Two electrons in a prolate quantum dot

Two electrons in a trap with frequencies 2.5, 2.5 and 1 have the relative Hamiltonian H = p² + ¼[6.25(x² + y²) + z²] + λ/r on ℝ³, in oscillator units, with λ = 9. E₁ ≤ E₂ ≤ … are its triplet levels that are odd in z, with angular momentum 0 about that axis.

Bounds, including ρ, are rounded outwards (lower ones down, upper ones up). Gaps come from the printed numbers.

At λ = 0, the levels (i + ½) + 2.5(j + 1), with i odd and j = 0, 2, …, begin with 4 at (1, 0), 6 at (3, 0), 8 at (5, 0), 9 at (1, 2), 10 at (7, 0), 11 at (3, 2), 12 at (9, 0) and 13 at (5, 2). The tangent 9/r ≥ 13.5/2.8 − 4.5r²/2.8³ takes 0.8200 off each squared trap frequency, leaving modes 0.4243 and 2.3302. So E₁ ≥ 7.788 from 4.8214 + 1.5 × 0.4243 + 1 × 2.3302 and E₂ ≥ 8.636 from 4.8214 + 3.5 × 0.4243 + 1 × 2.3302.

Trial functions are rᵏ Y(l, m = 0) exp(−0.4r²), with θ the angle from the z axis and |l| ≤ k ≤ D. H sends rᵏ to [l(l + 1) − k(k + 1)]rᵏ⁻² + λrᵏ⁻¹ + (1.6k + 2.4)rᵏ + (0.9225 − 1.3125 cos²θ)rᵏ⁺², and between l = 1, 3 and 5, cos²θ has diagonal 3/5, 23/45, 59/117 and couplings √(12/175) and √(400/6237).

Levels rise with λ, and if Eₙ₊₁ ≥ ρ, a state with mean η < ρ and variance σ² proves Eₙ ≥ η − σ²/(ρ − η). So start from E₈ ≥ 13, and raise λ while the Ritz value of E₇ (D = 28) stays under that.
λ | Ritz values just below η | η − σ²/(ρ − η) | from here on
2.5 | 9.06, 10.21, 10.97, 12.03 | 12.8997 − (1.0×10⁻⁵)/(13 − 12.8997) | E₇ ≥ 12.899
4.5 | 8.11, 9.88, 11.10, 11.72 | 12.8164 − (6.4×10⁻⁷)/(12.899 − 12.8164) | E₆ ≥ 12.816
7.25 | 7.60, 9.27, 10.96, 12.22 | 12.7342 − (2.0×10⁻⁶)/(12.816 − 12.7342) | E₅ ≥ 12.734
8.5 | 8.10, 9.76, 11.43 | 12.6975 − (2.2×10⁻⁷)/(12.734 − 12.6975) | E₄ ≥ 12.697

At λ = 9, take ρ = 12.697. On the lowest three Ritz vectors, each negative eigenvalue μ of H − ρ against (H − ρ)² gives one of Lehmann's lower bounds ρ + 1/μ, from E₃ down. E₁'s gap is relative to its Coulomb shift 4.29.
D | functions | E₃ | E₂ | E₁ | σ² for E₁ | gap | time
4 | 6 | [9.20, 14.03] | [7.08, 11.44] | ≤ 8.701 | 1.7 | – | 7 ms
6 | 12 | [9.87, 12.81] | [8.19, 10.46] | ≤ 8.391 | 0.64 | – | 9 ms
8 | 20 | [10.22, 12.13] | [8.36, 10.10] | [7.50, 8.32] | 0.17 | 19% | 10 ms
12 | 42 | [11.21, 11.67] | [9.915, 9.956] | [8.2933, 8.2948] | 0.0054 | 0.035% | 30 ms
16 | 72 | [11.590, 11.618] | [9.94887, 9.94979] | [8.294380, 8.294399] | 8.1×10⁻⁵ | 0.00044% | 40 ms
24 | 156 | [11.615985, 11.615998] | [9.94966401, 9.94966419] | [8.294395445, 8.294395448] | 6.7×10⁻⁹ | 7.0×10⁻⁸% | 0.12 s
For E₁ alone, ρ = 8.636 would have served too. E₁'s trial state has weights 0.5882, 0.3226, 0.0755, 0.0120, 0.0015, 0.0002 in l = 1, 3, 5, 7, 9, 11, and under 0.0001 in each other l.